Choosing among the T1 and T2′ conditions

Example 1: KO at 2.75 Å (doublet), in 6-31G

KO, with its nuclei 2.75 Å apart along z. We keep 7 electrons in 16 localized ROHF/6-31G orbitals of the doublet, and freeze 20 core electrons. Filled in Hartree–Fock: 1 = σ(K–O), 2 = px(O), 3 = py(O). Half filled: 4 = pz(O). Empty: 5 = sp(K), 6 = px(K), 7 = py(K), 8 = sp′(K). Outer (empty, and beyond the valence shells): 9–12 = s, px, py, pz on K; 13–16 = s, px, py, pz on O.

H is the Hamiltonian in these orbitals, defined by its integrals rounded to doubles, and E₀ is its lowest doublet energy, in this finite basis and not the continuum. Energies are in millihartree, measured from the Hartree–Fock energy, rounded to −673.88435 hartree. Hartree–Fock means the solution that our iterations reach, which need not be the lowest. Bounds are proved, rounding errors included, and other numbers are only computed. The bounds are rounded outwards, and the windows between them come from the printed numbers. A solve can stop short of its optimum, usually by under 0.1 millihartree, so two solves of the same program can differ slightly.

A lower bound L comes from a semidefinite program that writes H − L as a sum of squares, plus terms that vanish at this electron number and spin. The P, Q and G conditions supply the squares O†O in which O is a sum of terms a_p a_q (P), of terms a†_p a†_q (Q), or of terms a†_p a_q and a constant (G). The T2′ condition supplies (C + u)†(C + u) + (C + v)(C + v)†, whose three-body parts cancel. Here C is a sum of cubic terms a†_p a_q a_r, and u and v are sums of single annihilators. The T1 condition supplies C†C + CC† with C a sum of terms a_p a_q a_r. We take the state with S_z = S, and call cubic terms doublet or quartet as they change S_z by ½ or 3/2. The quartet part of T2′ has no u or v, so it is plain T2. The dual program minimizes the energy over one- and two-electron density matrices that give the vanishing terms a zero mean and no allowed square a negative one. No real state need have these relaxed density matrices. A square's mean is a quadratic form in its coefficients, so each condition says that this form's matrix has no negative eigenvalue. To write it, we normal-order the terms with respect to Hartree–Fock, and count distinct products of spin-orbital operators as orthonormal.

An upper bound comes from a trial state, for which we try two or more choices of orbitals and starting point, suggested by a rough solve with the whole T2′ doublet, and keep the most promising. Apart from the bound, we compute the state's second-order perturbation correction, from a random sample of its terms if there are too many to sum.

A selected-CI trial state of about 20,000 determinants in natural orbitals gives E₀ ≤ −108.7, and second-order perturbation theory would lower its energy by less than 0.01. P and G alone give E₀ ≥ −131.3, so the window between the bounds is 22.6 wide.

P, Q, G and the whole T2′ doublet give E₀ ≥ −109.5, a window of 0.8. With all of T1 and the T2 quartet as well, E₀ ≥ −109.4, a window of 0.7.

In full, the cubic conditions have 3840 rows (T1 doublet), 1120 rows (T1 quartet), 12032 rows (T2′ doublet) and 3840 rows (T2 quartet), one for each independent cubic term. We now start again without them, and add only some at a time, chosen by where their three orbital indices lie. Each round tries several additions, and keeps the one that gains most per new row. We stop after nine rounds, or sooner if we have fewer than four additions to try, or if what is left to gain is under 3% of the rise from our first bound to the whole T2′ doublet's. The sets of orbitals are these.
set | what it holds | orbitals
occupied | the filled and half-filled orbitals | 1–4
empty | the empty orbitals | 5–16
O | the orbitals that involve O | 1–4, 13–16
correlated | the half-filled orbitals and those whose occupation changes most in the trial state | 2–5

Before trying a change, we find the lowest and the fifth-lowest eigenvalue of the enlarged matrix at the present relaxed density matrices, in thousandths. A negative eigenvalue is a violation, and any above −0.05 is shown as 0.

For each cubic condition we consider all its rows, those with a repeated index, and those with at least one, two or three indices in each set. A round's candidates are the ones that would add at least 20 rows and at least 25% to our cubic rows, with only one of each size for each condition. If there are more than nine, we make a quick estimate of the lowest eigenvalue with each, and try the six with the lowest ratio of that to √(new rows), and three others at random. We also try Q in every round until we add it.

Round 1. We try Q and 9 of the 42 candidates.
addition | new rows | lowest eigenvalue | fifth
(a) Q, in full | 496 | −53.5 | 0
(b) T1 doublet, all three indices in the correlated set | 48 | −13.6 | 0
(c) T1 doublet, at least two indices in the correlated set | 576 | −27.8 | −20.4
(d) T1 doublet, at least two indices in the empty set | 3264 | −3.8 | −3.5
(e) T1 doublet, all three indices in the O set | 448 | −38.9 | −36.9
(f) T1 doublet, at least two indices in the O set | 1920 | −52.7 | −51.5
(g) T1 doublet, a repeated index | 480 | −32.5 | −31.5
(h) T1 quartet, at least two indices in the correlated set | 152 | −2.7 | 0
(i) T2′ doublet, all three indices in the O set | 1472 | −53.6 | −28.4
(j) T2 quartet, a repeated index | 480 | −0.7 | −0.2
Gains (here and below, from the unrounded bounds), largest first: (i) 9.9, (f) 9.3, (a) 7.6, (e) 5.3, (g) 3.7, (c) 2.3, (b) 0.47, (d) 0.14, (j) 0.13, (h) 0.03.
We add (a), which gives E₀ ≥ −123.7, a window of 15.0.

Round 2, with 496 rows of Q. We try 9 of the 42 candidates.
addition | new rows | lowest eigenvalue | fifth
(a) T1 doublet, at least two indices in the correlated set | 576 | −2.7 | −1.2
(b) T1 doublet, all three indices in the O set | 448 | −1.5 | −0.6
(c) T1 quartet, at least two indices in the correlated set | 152 | −1.8 | −0.1
(d) T1 quartet, at least one index in the correlated set | 680 | −3.0 | −1.2
(e) T1 quartet, all three indices in the O set | 112 | −1.2 | −0.6
(f) T1 quartet, at least one index in the O set | 1008 | −3.0 | −1.2
(g) T2′ doublet, at least two indices in the O set | 6016 | −9.2 | −7.3
(h) T2 quartet, all three indices in the O set | 448 | −2.7 | −2.4
(i) T2 quartet, a repeated index | 480 | −1.9 | −0.9
Gains, largest first: (g) 13.7, (h) 1.2, (f) 0.30, (d) 0.24, (i) 0.19, (a) 0.11, (c) 0.06, (b) 0.05, (e) 0.04.
We add (h), which gives E₀ ≥ −122.5, a window of 13.8.

Round 3, with 496 rows of Q and 448 rows of T2 quartet. We try 9 of the 40 candidates.
addition | new rows | lowest eigenvalue | fifth
(a) T1 doublet, at least two indices in the correlated set | 576 | −3.0 | −0.6
(b) T1 doublet, at least two indices in the O set | 1920 | −5.2 | −2.1
(c) T1 quartet, at least two indices in the correlated set | 152 | −2.6 | 0
(d) T1 quartet, at least one index in the correlated set | 680 | −3.6 | −1.0
(e) T1 quartet, at least one index in the empty set | 1112 | −1.3 | −0.9
(f) T1 quartet, all three indices in the O set | 112 | −2.0 | −0.2
(g) T1 quartet, at least two indices in the O set | 560 | −3.3 | −1.0
(h) T2′ doublet, at least two indices in the correlated set | 1856 | −3.0 | −0.8
(i) T2 quartet, at least one index in the occupied set | 1856 | −2.1 | −1.7
Gains, largest first: (i) 2.4, (b) 1.3, (h) 0.40, (d) 0.27, (g) 0.25, (c) 0.12, (e) 0.08, (f) 0.06, (a) 0.05.
We add (i), which gives E₀ ≥ −120.1, a window of 11.4.

Round 4, with 496 rows of Q and 2304 rows of T2 quartet. We try 9 of the 25 candidates.
addition | new rows | lowest eigenvalue | fifth
(a) T1 doublet, at least two indices in the correlated set | 576 | −2.1 | 0
(b) T1 doublet, at least one index in the correlated set | 2256 | −4.2 | −1.4
(c) T1 doublet, all three indices in the empty set | 1584 | 0 | 0
(d) T1 doublet, at least two indices in the empty set | 3264 | 0 | 0
(e) T1 doublet, at least two indices in the O set | 1920 | −4.3 | −1.9
(f) T1 quartet, at least one index in the correlated set | 680 | −2.7 | 0
(g) T1 quartet, at least two indices in the empty set | 968 | 0 | 0
(h) T1 quartet, at least one index in the O set | 1008 | −2.7 | 0
(i) T1 quartet, in full | 1120 | −2.7 | 0
Gains, largest first: (e) 1.1, (b) 0.46, (h) 0.19, (i) 0.19, (f) 0.18, (a) 0.05, (d) 0.01, (g) 0.01, (c) 0.00.
We add (e), which gives E₀ ≥ −119.0, a window of 10.3.

Round 5, with 496 rows of Q, 2304 rows of T2 quartet and 1920 rows of T1 doublet. We try 9 of the 17 candidates.
addition | new rows | lowest eigenvalue | fifth
(a) T1 doublet, all three indices in the empty set | 1184 | −0.3 | −0.1
(b) T1 quartet, in full | 1120 | −2.3 | 0
(c) T2′ doublet, at least two indices in the correlated set | 1856 | −2.0 | 0
(d) T2′ doublet, at least one index in the correlated set | 6992 | −4.8 | −2.7
(e) T2′ doublet, at least two indices in the empty set | 10176 | −2.2 | −1.1
(f) T2′ doublet, at least one index in the empty set | 11856 | −5.5 | −3.1
(g) T2′ doublet, at least two indices in the O set | 6016 | −5.1 | −3.4
(h) T2′ doublet, at least one index in the O set | 10560 | −5.7 | −3.9
(i) T2′ doublet, in full | 12032 | −5.7 | −4.0
Gains, largest first: (h) 9.5, (i) 9.5, (g) 9.0, (f) 8.6, (d) 6.2, (e) 2.6, (c) 0.28, (a) 0.16, (b) 0.15.
We add (g), which gives E₀ ≥ −109.9, a window of 1.2.

Example 2: dicarbon monoxide with its C2–O bond stretched to 2.80 Å, in 6-31G

The definitions and methods carry over from above, with every symbol now referring to this example.

Dicarbon monoxide (C₂O, SMILES [C]=C=O, with its heavy atoms numbered from the left), with its C2–O bond stretched from 1.16 to 2.80 Å. Its nuclei are fixed at these points, in Å:
C1 0 0 2.043
C2 0 0 0.724
O 0 0 −2.076
We keep 14 electrons in 24 localized ROHF/6-31G orbitals of the triplet, and freeze 6 core electrons. Filled in Hartree–Fock: 1 = sp(C1), 2 = σ(C1–C2), 3 = sp(C2), 4 = s(O), 5 = px(O), 6 = py(O). Half filled: 7 = πx(C1–C2), 8 = πy(C1–C2). Empty: 9 = πx*(C1–C2), 10 = πy*(C1–C2), 11 = σ*(C1–C2), 12 = pz(O). Outer (empty, and beyond the valence shells): 13–16 = s, px, py, pz on C1; 17–20 = s, px, py, pz on C2; 21–24 = s, px, py, pz on O.

H is the Hamiltonian in these orbitals, defined by its integrals rounded to doubles, and E₀ is its lowest triplet energy, in this finite basis and not the continuum. Energies are in millihartree, measured from the Hartree–Fock energy, rounded to −150.10349 hartree.

A selected-CI trial state of about 2 million determinants in natural orbitals gives E₀ ≤ −359.8, and second-order perturbation theory would lower its energy by 0.96. P and G alone give E₀ ≥ −581.3, so the window between the bounds is 221.5 wide.

P, Q, G and the whole T2′ doublet give E₀ ≥ −389.3, a window of 29.5. With all of T1 and the T2 quartet as well, E₀ ≥ −386.2, a window of 26.4.

In full, the cubic conditions have 13248 rows (T1 doublet), 4048 rows (T1 quartet), 40896 rows (T2′ doublet) and 13248 rows (T2 quartet), one for each independent cubic term. The sets of orbitals are these.
set | what it holds | orbitals
occupied | the filled and half-filled orbitals | 1–8
π | the π bonds and antibonds | 7–10
C2 | the orbitals that involve C2 | 2, 3, 7–11, 17–20
correlated | the half-filled orbitals and those whose occupation changes most in the trial state | 6–8, 12

Round 1. We try Q and 9 of the 42 candidates.
addition | new rows | lowest eigenvalue | fifth
(a) Q, in full | 1128 | −269.7 | −83.2
(b) T1 doublet, at least two indices in the correlated set | 928 | −152.1 | −150.9
(c) T1 doublet, all three indices in the C2 set | 1210 | −152.1 | −144.7
(d) T1 doublet, a repeated index | 1104 | −254.3 | −253.7
(e) T2′ doublet, all three indices in the occupied set | 1472 | −226.7 | −170.2
(f) T2′ doublet, at least two indices in the occupied set | 10560 | −241.9 | −208.1
(g) T2′ doublet, all three indices in the correlated set | 176 | −136.4 | −107.6
(h) T2′ doublet, a repeated index | 4464 | −313.4 | −251.6
(i) T2′ doublet, in full | 40896 | −330.6 | −274.4
(j) T2 quartet, all three indices in the correlated set | 48 | 0 | 0
Gains (here and below, from the unrounded bounds), largest first: (i) 191, (f) 119, (a) 93.5, (h) 91.4, (d) 57.9, (e) 53.0, (b) 26.8, (c) 26.3, (g) 4.2, (j) 0.01.
We add (a), which gives E₀ ≥ −487.8, a window of 128.0.

Round 2, with 1128 rows of Q. We try 9 of the 42 candidates.
addition | new rows | lowest eigenvalue | fifth
(a) T1 doublet, at least two indices in the correlated set | 928 | −35.1 | −31.7
(b) T1 doublet, all three indices in the C2 set | 1210 | −45.6 | −31.9
(c) T1 doublet, a repeated index | 1104 | −46.5 | −7.3
(d) T1 quartet, at least two indices in the occupied set | 1008 | −29.6 | −8.7
(e) T2′ doublet, at least two indices in the occupied set | 10560 | −101.3 | −72.2
(f) T2′ doublet, at least one index in the C2 set | 34474 | −116.8 | −78.5
(g) T2′ doublet, in full | 40896 | −136.5 | −87.3
(h) T2 quartet, all three indices in the correlated set | 48 | −8.5 | 0
(i) T2 quartet, at least two indices in the correlated set | 928 | −16.6 | −9.3
Gains, largest first: (g) 98.4, (f) 73.7, (e) 51.2, (b) 5.8, (c) 3.3, (a) 2.9, (d) 0.62, (i) 0.07, (h) 0.02.
We add (e), which gives E₀ ≥ −436.6, a window of 76.8.

Round 3, with 1128 rows of Q and 10560 rows of T2′ doublet. We try 9 of the 23 candidates.
addition | new rows | lowest eigenvalue | fifth
(a) T1 doublet, at least two indices in the occupied set | 3392 | −25.7 | −18.5
(b) T1 doublet, at least one index in the occupied set | 9408 | −26.2 | −18.8
(c) T1 doublet, at least one index in the correlated set | 5648 | −26.1 | −18.8
(d) T1 doublet, at least two indices in the C2 set | 5786 | −26.4 | −19.1
(e) T2′ doublet, at least one index in the π set | 11800 | −20.3 | −15.9
(f) T2′ doublet, all three indices in the C2 set | 2716 | −14.9 | −10.6
(g) T2′ doublet, at least one index in the C2 set | 25350 | −23.9 | −18.3
(h) T2′ doublet, at least one index in the correlated set | 10386 | −19.8 | −17.2
(i) T2′ doublet, a repeated index | 2976 | −17.9 | −11.4
Gains, largest first: (g) 29.5, (h) 28.8, (e) 20.7, (i) 14.6, (f) 12.2, (b) 4.9, (a) 3.1, (c) 3.0, (d) 2.5.
We add (i), which gives E₀ ≥ −422.1, a window of 62.3.

Round 4, with 1128 rows of Q and 13536 rows of T2′ doublet. We try 9 of the 20 candidates.
addition | new rows | lowest eigenvalue | fifth
(a) T1 doublet, at least two indices in the occupied set | 3392 | −24.9 | −17.6
(b) T1 doublet, at least one index in the occupied set | 9408 | −25.4 | −19.4
(c) T1 doublet, at least one index in the correlated set | 5648 | −24.9 | −16.6
(d) T1 doublet, at least two indices in the C2 set | 5786 | −25.4 | −17.5
(e) T1 doublet, at least one index in the C2 set | 11220 | −26.1 | −18.5
(f) T1 doublet, in full | 13248 | −26.1 | −19.5
(g) T1 quartet, at least one index in the C2 set | 3476 | −5.4 | −1.7
(h) T2′ doublet, at least one index in the correlated set | 9720 | −10.1 | −8.8
(i) T2 quartet, at least two indices in the occupied set | 3392 | 0 | 0
Gains, largest first: (h) 21.8, (f) 6.5, (b) 4.9, (a) 3.4, (c) 3.2, (e) 3.0, (d) 2.5, (g) 0.05, (i) 0.02.
We add (h), which gives E₀ ≥ −400.2, a window of 40.4.

Round 5, with 1128 rows of Q and 23256 rows of T2′ doublet. We try 9 of the 10 candidates.
addition | new rows | lowest eigenvalue | fifth
(a) T1 doublet, at least one index in the occupied set | 9408 | −20.0 | −19.3
(b) T1 doublet, at least one index in the C2 set | 11220 | −20.4 | −18.8
(c) T1 doublet, in full | 13248 | −20.4 | −20.0
(d) T2′ doublet, at least one index in the occupied set | 9450 | −2.9 | −2.3
(e) T2′ doublet, at least two indices in the C2 set | 7560 | −2.8 | −2.1
(f) T2′ doublet, at least one index in the C2 set | 15120 | −3.4 | −2.5
(g) T2 quartet, at least one index in the occupied set | 9408 | −0.2 | 0
(h) T2 quartet, at least one index in the C2 set | 11220 | −0.1 | 0
(i) T2 quartet, in full | 13248 | −0.3 | −0.1
Gains, largest first: (d) 9.2, (f) 9.1, (e) 6.9, (c) 5.0, (a) 3.8, (b) 2.3, (h) 0.01, (i) 0.01, (g) 0.00.
We add (d), which gives E₀ ≥ −391.0, a window of 31.2.

Example 3: NaP at 4.75 Å (triplet), in 6-31G

The definitions and methods carry over from above, with every symbol now referring to this example.

NaP, with its nuclei 4.75 Å apart along z. We keep 6 electrons in 16 localized ROHF/6-31G orbitals of the triplet, and freeze 20 core electrons. Filled in Hartree–Fock: 1 = σ(Na–P), 2 = s(P). Half filled: 3 = px(P), 4 = py(P). Empty: 5 = sp(Na), 6 = px(Na), 7 = py(Na), 8 = σ*(Na–P). Outer (empty, and beyond the valence shells): 9–12 = s, px, py, pz on Na; 13–16 = s, px, py, pz on P.

H is the Hamiltonian in these orbitals, defined by its integrals rounded to doubles, and E₀ is its lowest triplet energy, in this finite basis and not the continuum. Energies are in millihartree, measured from the Hartree–Fock energy, rounded to −502.46275 hartree.

A selected-CI trial state of about 19,000 determinants in localized orbitals gives E₀ ≤ −85.47, and second-order perturbation theory would lower its energy by less than 0.01. P, Q and G give E₀ ≥ −91.37, so the window between the bounds is 5.90 wide.

P, Q, G and the whole T2′ doublet give E₀ ≥ −85.66, a window of 0.19. All of T1 and the T2 quartet add less than 0.01 to that.

In full, the cubic conditions have 3840 rows (T1 doublet), 1120 rows (T1 quartet), 12032 rows (T2′ doublet) and 3840 rows (T2 quartet), one for each independent cubic term. The sets of orbitals are these.
set | what it holds | orbitals
occupied | the filled and half-filled orbitals | 1–4
P | the orbitals that involve P | 1–4, 8, 13–16
empty | the empty orbitals | 5–16
correlated | the half-filled orbitals and those whose occupation changes most in the trial state | 1, 3–5, 8

Round 1. We try 9 of the 54 candidates.
addition | new rows | lowest eigenvalue | fifth
(a) T1 doublet, all three indices in the occupied set | 48 | 0 | 0
(b) T1 doublet, in full | 3840 | −2.7 | −2.6
(c) T2′ doublet, at least one index in the occupied set | 6992 | −9.6 | −6.2
(d) T2′ doublet, all three indices in the P set | 2106 | −5.9 | −4.8
(e) T2′ doublet, at least two indices in the P set | 7146 | −10.0 | −7.2
(f) T2′ doublet, at least one index in the P set | 11052 | −10.2 | −7.3
(g) T2′ doublet, all three indices in the correlated set | 350 | 0 | 0
(h) T2 quartet, at least two indices in the occupied set | 576 | −3.4 | −0.4
(i) T2 quartet, all three indices in the P set | 648 | −3.5 | −1.3
Gains (here and below, from the unrounded bounds), largest first: (e) 5.7, (f) 5.7, (c) 5.5, (d) 4.3, (b) 1.6, (i) 1.2, (h) 0.43, (a) 0.00, (g) 0.00.
We add (d), which gives E₀ ≥ −87.11, a window of 1.64.

Round 2, with 2106 rows of T2′ doublet. We try 9 of the 38 candidates.
addition | new rows | lowest eigenvalue | fifth
(a) T1 doublet, all three indices in the P set | 648 | 0 | 0
(b) T1 doublet, at least two indices in the P set | 2286 | −0.6 | −0.4
(c) T2′ doublet, at least two indices in the occupied set | 980 | −2.3 | −1.1
(d) T2′ doublet, at least one index in the occupied set | 5236 | −5.3 | −2.2
(e) T2′ doublet, at least two indices in the P set | 5040 | −5.3 | −2.5
(f) T2′ doublet, in full | 9926 | −5.5 | −2.7
(g) T2′ doublet, at least two indices in the correlated set | 1894 | −4.4 | −2.3
(h) T2′ doublet, at least one index in the correlated set | 6404 | −5.3 | −2.6
(i) T2 quartet, at least two indices in the P set | 2286 | −0.9 | −0.5
Gains, largest first: (d) 1.4, (e) 1.4, (f) 1.4, (h) 1.4, (g) 1.2, (c) 1.0, (i) 0.14, (a) 0.00, (b) 0.00.
We add (c), which gives E₀ ≥ −86.08, a window of 0.61.

Round 3, with 3086 rows of T2′ doublet. We try 9 of the 31 candidates.
addition | new rows | lowest eigenvalue | fifth
(a) T1 doublet, at least two indices in the P set | 2286 | −0.2 | −0.1
(b) T2′ doublet, at least one index in the occupied set | 4256 | −1.5 | −0.5
(c) T2′ doublet, at least two indices in the P set | 4060 | −1.6 | −0.6
(d) T2′ doublet, at least one index in the P set | 7966 | −1.6 | −0.6
(e) T2′ doublet, in full | 8946 | −1.6 | −0.6
(f) T2′ doublet, at least two indices in the correlated set | 1294 | −1.3 | −0.5
(g) T2′ doublet, at least one index in the correlated set | 5472 | −1.5 | −0.6
(h) T2′ doublet, a repeated index | 1134 | −0.5 | −0.2
(i) T2 quartet, at least one index in the correlated set | 2630 | −0.3 | −0.1
Gains, largest first: (d) 0.42, (e) 0.42, (c) 0.40, (g) 0.40, (b) 0.38, (f) 0.30, (h) 0.17, (a) 0.00, (i) 0.00.
We add (f), which gives E₀ ≥ −85.78, a window of 0.31.